Three lower bounds compared for a linear-plus-quadratic potential on the half-line

(a) A particle on the half-line x > 0, with ψ(0) = 0, has H = −d²/dx² + V with V = x²/5 + 2x (ħ²/2m = 1). E₀ is its lowest energy. Bound E₀ by a solvable potential, by a factorization and by Temple's inequality.
(b) As in (a), with V = x²/5 + 4x.

Bounds are rounded outwards (lower ones down, upper ones up), and energy variances are rounded up. Gaps, percentages and ratios of misses come from the rounded numbers as printed.

(a) Writing ψ = xf(x) makes f a radial function in 3 dimensions, with ∇²f = f″ + 2f′/x and weight x².

The Coulomb potential V₀ = −2/x has levels eₙ = −1/(n + 1)². Since
  x(V − V₀ − 25/6) = x³/5 + 2x² − 25x/6 + 2 = (x − 1)²(x/5 + 2/5) + 2(x − 107/120)² + 71/7200 ≥ 0
min–max gives E₀ ≥ −1 + 25/6 = 19/6.

For real W(x), integrating ‖f′ + Wf‖² by parts gives H = A†A + U, with A = d/dx + W and U = V + div W − W², where div W = W′ + 2W/x (it is enough to treat f that vanish near x = 0). As A†A ≥ 0, E₀ ≥ inf U, and a number lies under U if the difference can be written with no negative term. With W = bx + a, U = (1/5 − b²)x² + (2 − 2ab)x + 3b − a² + 2a/x, and inf U is largest near a = 0.637 and b = 0.447. For W = 2x/5 + 3/5,
  div W = 6/5 + 6/(5x) and W² = 4x²/25 + 12x/25 + 9/25
  U = x²/25 + 38x/25 + 21/25 + 6/(5x)
  x(U − 71/20) = x³/25 + 38x²/25 − 271x/100 + 6/5 = (x − 1)²(x/25 + 47/80) + (81/80)(x − 7/9)² ≥ 0
so E₀ ≥ 71/20 = 3.55.

Let E₁ be the next level. The Coulomb potential V₀ = −6/x has levels eₙ = −9/(n + 1)². Since
  x(V − V₀ − 22/3) = x³/5 + 2x² − 22x/3 + 6 = (x − 3/2)²(x/5 + 13/5) + x/60 + 3/20 ≥ 0
min–max gives E₁ ≥ −9/4 + 22/3 = 61/12 > 81/16. If E₁ ≥ ρ, then (H − E₀)(H − ρ) ≥ 0, so a state of mean energy η < ρ and variance σ² gives Temple's bounds η − σ²/(ρ − η) ≤ E₀ ≤ η.

For f = (1 + 3x)φ with φ = e^(−2x), (H − 4)f = (3x³/5 + 31x²/5 − 22x + 16 − 2/x)φ. Averaging over the normalized φ², ⟨xⁿ⁺¹⟩/⟨xⁿ⟩ = (n + 3)/4, so ⟨1/x²⟩ = 8, ⟨1/x⟩ = 2, ⟨x⟩ = 3/4, ⟨x²⟩ = 3/4, ⟨x³⟩ = 15/16, ⟨x⁴⟩ = 45/32, ⟨x⁵⟩ = 315/128 and ⟨x⁶⟩ = 315/64. Then
  ‖f‖² = ⟨9x² + 6x + 1⟩ = 27/4 + 9/2 + 1 = 49/4
  (f, (H − 4)f) = ⟨9x⁴/5 + 96x³/5 − 299x²/5 + 26x + 10 − 2/x⟩ = 81/32 + 18 − 897/20 + 39/2 + 10 − 4 = 189/160
  ‖(H − 4)f‖² = ⟨9x⁶/25 + 186x⁵/25 + 301x⁴/25 − 1268x³/5 + 680x² − 3644x/5 + 344 − 64/x + 4/x²⟩ = 567/320 + 5859/320 + 2709/160 − 951/4 + 510 − 2733/5 + 344 − 128 + 32 = 853/80
so η = 4 + (189/160)/(49/4) = 1147/280 and σ² = (853/80)/(49/4) − (27/280)² < 0.862. Thus E₀ ≥ 1147/280 − 0.862/(81/16 − 1147/280) > 3.20.

So 3.55 ≤ E₀ ≤ 4.10, a gap of 14% of the zero-point energy. Numerically (uncertified) E₀ ≈ 4.048. On the same scale the lower bounds 3.16, 3.55 and 3.20 miss it by 22%, 12% and 21%, and the upper by 1.3%. Here the factorization comes 0.848/0.498 ≈ 1.7 times closer than Temple's inequality.

(b) The Coulomb potential V₀ = −2/x has levels eₙ = −1/(n + 1)². Since
  x(V − V₀ − 23/4) = x³/5 + 4x² − 23x/4 + 2 = (x − 7/10)²(x/5 + 71/25) + (36/25)(x − 13/20)² ≥ 0
min–max gives E₀ ≥ −1 + 23/4 = 19/4.

With W = bx + a, U = (1/5 − b²)x² + (4 − 2ab)x + 3b − a² + 2a/x, and inf U is largest near a = 0.945 and b = 0.448. For W = x/3 + 1,
  div W = 1 + 2/x and W² = x²/9 + 2x/3 + 1
  U = 4x²/45 + 10x/3 + 2/x
  x(U − 26/5) = 4x³/45 + 10x²/3 − 26x/5 + 2 = (x − 3/4)²(4x/45 + 41/12) + (1/20)(x − 5/4)² ≥ 0
so E₀ ≥ 26/5 = 5.2.

The Coulomb potential V₀ = −6/x has levels eₙ = −9/(n + 1)². Since
  x(V − V₀ − 10) = x³/5 + 4x² − 10x + 6 = (x − 1)²(x/5 + 39/20) + (49/20)(x − 9/7)² ≥ 0
min–max gives E₁ ≥ −9/4 + 10 = 31/4.

For f = (1 + 2x)φ with φ = e^(−2x), (H − 6)f = (2x³/5 + 41x²/5 − 16x + 6)φ. Averaging over the normalized φ², ⟨xⁿ⁺¹⟩/⟨xⁿ⟩ = (n + 3)/4, so ⟨x⟩ = 3/4, ⟨x²⟩ = 3/4, ⟨x³⟩ = 15/16, ⟨x⁴⟩ = 45/32, ⟨x⁵⟩ = 315/128 and ⟨x⁶⟩ = 315/64. Then
  ‖f‖² = ⟨4x² + 4x + 1⟩ = 3 + 3 + 1 = 7
  (f, (H − 6)f) = ⟨4x⁴/5 + 84x³/5 − 119x²/5 − 4x + 6⟩ = 9/8 + 63/4 − 357/20 − 3 + 6 = 81/40
  ‖(H − 6)f‖² = ⟨4x⁶/25 + 164x⁵/25 + 1361x⁴/25 − 1288x³/5 + 1772x²/5 − 192x + 36⟩ = 63/80 + 2583/160 + 12249/160 − 483/2 + 1329/5 − 144 + 36 = 783/80
so η = 6 + (81/40)/7 = 1761/280 and σ² = (783/80)/7 − (81/280)² < 1.32. Thus E₀ ≥ 1761/280 − 1.32/(31/4 − 1761/280) > 5.38.

So 5.38 ≤ E₀ ≤ 6.29, a gap of 15% of the zero-point energy. Numerically (uncertified) E₀ ≈ 6.114. On the same scale the lower bounds 4.75, 5.20 and 5.38 miss it by 22%, 15% and 12%, and the upper by 2.9%. Here Temple's inequality comes 0.914/0.734 ≈ 1.2 times closer than the factorization.